Spin conditions in density-matrix bounds: H₂BGeH₂ with its H1–B–Ge–H3 dihedral at 90°, (3e, 4o)

The model geometry is planar C2v, with these bond lengths in Å: B–Ge 1.98; B–H1, B–H2 1.20; Ge–H3, Ge–H4 1.54. Angles: H1–B–Ge 119°, H3–Ge–B 125°. From there the two halves turn rigidly about B–Ge, until the dihedral H1–B–Ge–H3 is 90°. H is the Coulomb Hamiltonian of 3 electrons in the 4 natural orbitals of a ²B CASSCF/def2-SVP solution, with 19 inner orbitals (11 a, 8 b) kept full. This finite model is defined by its integrals in double precision, and its lower bounds say nothing about the continuum.

Orbitals (C2 labels; main atomic weights):
1 (a): σ(B–Ge); B 2p 35%, Ge 4p 32%, Ge 4s 15%
2 (b): Ge 4p
3 (a): σ*(B–Ge); Ge 4s 28%, B 2p 22%, B 2s 17%, non-valence 13%
4 (b): π(B–Ge); B 2p 43%, H3/H4 1s 13%, non-valence 30%

The determinant Φ with occupations |2100⟩ and unpaired spins up lies at −2102.0056 hartree. E is H's lowest doublet eigenvalue, in millihartree (mEh) from there, and −E will be called the correlation energy. How much does each way of imposing the spin tighten the lower bound, and can the bounds order the doublet and the quartet of this H?

Energy bounds are rounded outwards (lower ones down, upper ones up). The gaps and percentages that follow come from the printed numbers, and are rounded up where marked ≤.

⟨H⟩ is linear in the one- and two-electron density matrices (the moments), so its minimum under conditions that every state obeys is a lower bound, here certified in interval arithmetic. The minimizing moments are called the optimum. With annihilators a, occupations n = a†a and their total N, ⟨B†B⟩ ≥ 0 for any linear combination B of monomials aa (D), a†a† (Q) or a†a (G). For aaa (T1) or a†aa (T2), the three-electron terms cancel in ⟨B†B + BB†⟩ ≥ 0. T2′ is ⟨B†B + CC†⟩ ≥ 0, where C is of type a†aa and B adds single annihilators to it.

Full CI (10 ²B functions) gives a state Ψ with the leading weights |2100⟩ 0.982, |0102⟩ 0.0073, |0120⟩ 0.0072, |1110⟩ 0.0032 and occupations 1.968, 1.000, 0.018, 0.015. Ψ proves E ≤ −18.301 and is numerically exact, so a lower bound's gap to that is its own slack. The lowest quartet (⁴A, led by |1101⟩ 1.00) is at most 337.481.

With only ⟨X(N − 3)⟩ = 0, for X = 1 or a†a, every spin is admitted. ⟨X(S_z − 1/2)⟩ = 0 admits every S ≥ 1/2. ⟨S²⟩ = 3/4 can also be put on spin-averaged moments. One can also fix ⟨S²⟩ together with any S_z of the doublet. In the top component, S_z = 1/2, which is Ψ's and has 2 ↑ and 1 ↓ electrons, ⟨S₋S₊⟩ = 3/4 − 1/2×3/2 = 0, so ⟨XS₊⟩ = 0 as well.

Lower bounds on E, with gaps over the correlation energy:
imposed | moments | DQG | DQG+T1 | DQG+T1+T2′ | seconds | ⟨S²⟩ at DQG
no spin | 50 | −19.967 (9.1%) | −19.067 (4.2%) | −18.302 (≤ 0.0055%) | 0.07/0.09/0.2 | 0.73
S², averaged | 50 | −19.786 (8.1%) | −19.065 (4.2%) | −18.302 (≤ 0.0055%) | 0.07/0.08/0.2 | 0.75
S_z = 1/2 alone | 110 | −18.302 (≤ 0.0055%) | −18.302 (≤ 0.0055%) | −18.302 (≤ 0.0055%) | 0.1/0.1/0.3 | 0.75
S², S_z = 1/2, S₊ | 110 | −18.302 (≤ 0.0055%) | −18.302 (≤ 0.0055%) | −18.302 (≤ 0.0055%) | 0.09/0.1/0.3 | 0.75

The top component closes 99.9% of the averaged DQG gap.

With averaged moments, the DQG optimum violates T1, for example on orbitals 1 [σ(B–Ge)], 3 [σ*(B–Ge)] and 4 [π(B–Ge)]. Take B₁ = a₄↓a₄↑a₃↑ and B₂ = a₃↑a₁↓a₁↑ (braces are anticommutators).
rounded mean of | averaged Ψ | DQG
{B₁†, B₁} = n₃↑n₄↑n₄↓ + (1−n₃↑)(1−n₄↑)(1−n₄↓) = 1 − n₃↑ − n₄↑ − n₄↓ + n₃↑n₄↑ + n₃↑n₄↓ + n₄↑n₄↓ | 0.9839 | 0.9841
{B₂†, B₂} = n₁↑n₁↓n₃↑ + (1−n₁↑)(1−n₁↓)(1−n₃↑) | 0.0073 | 0.0065
{B₁†, B₂} = [n₃↑ + (1−n₃↑)]a†₄↑a†₄↓a₁↓a₁↑ = a†₄↑a†₄↓a₁↓a₁↑ | −0.0846 | −0.0906
In the last column the cross term's size exceeds the Cauchy–Schwarz limit √(0.9841×0.0065) = 0.0800. For B = B₁ + 9B₂, ⟨B†B + BB†⟩ = 0.9841 + 81×0.0065 − 18×0.0906 = −0.1202, against 0.0524 in the averaged Ψ.

With averaged moments, the DQG optimum violates T2, for example on orbitals 1 [σ(B–Ge)], 2 [Ge 4p] and 3 [σ*(B–Ge)]. Take B₁ = a†₁↓a₃↓a₂↑ and B₂ = a†₁↓a₂↓a₁↑.
rounded mean of | averaged Ψ | DQG
{B₁†, B₁} = (1−n₁↓)n₂↑n₃↓ + n₁↓(1−n₂↑)(1−n₃↓) = n₁↓ − n₁↓n₂↑ − n₁↓n₃↓ + n₂↑n₃↓ | 0.4953 | 0.4968
{B₂†, B₂} = n₁↑(1−n₁↓)n₂↓ + (1−n₁↑)n₁↓(1−n₂↓) | 0.0026 | −0.0007
{B₁†, B₂} = [(1−n₁↓) + n₁↓]a†₂↑a†₃↓a₂↓a₁↑ = a†₂↑a†₃↓a₂↓a₁↑ | −0.0247 | −0.0335
The last column's −0.0007 for B₂ is already impossible, and the cross term makes it worse. For B = B₁ + 9B₂, ⟨B†B + BB†⟩ = 0.4968 − 81×0.0007 − 18×0.0335 = −0.1629, against 0.2613 in the averaged Ψ.

The quartet is bounded with averaged moments and ⟨S²⟩ = 15/4. With the top component's bounds and the two trial energies, that encloses its height above the doublet.
conditions | quartet ≥ | at least | at most
DQG | 337.480 | 337.480 − (−18.301) = 355.781 | 337.481 − (−18.302) = 355.783
DQG+T1 | 337.480 | 337.480 − (−18.301) = 355.781 | 337.481 − (−18.302) = 355.783
DQG+T1+T2′ | 337.480 | 337.480 − (−18.301) = 355.781 | 337.481 − (−18.302) = 355.783
DQG proves that the doublet is the lower of the two in these orbitals, and the last rung pins the splitting to a width of 0.002, or 0.00056% of the trial energies' difference.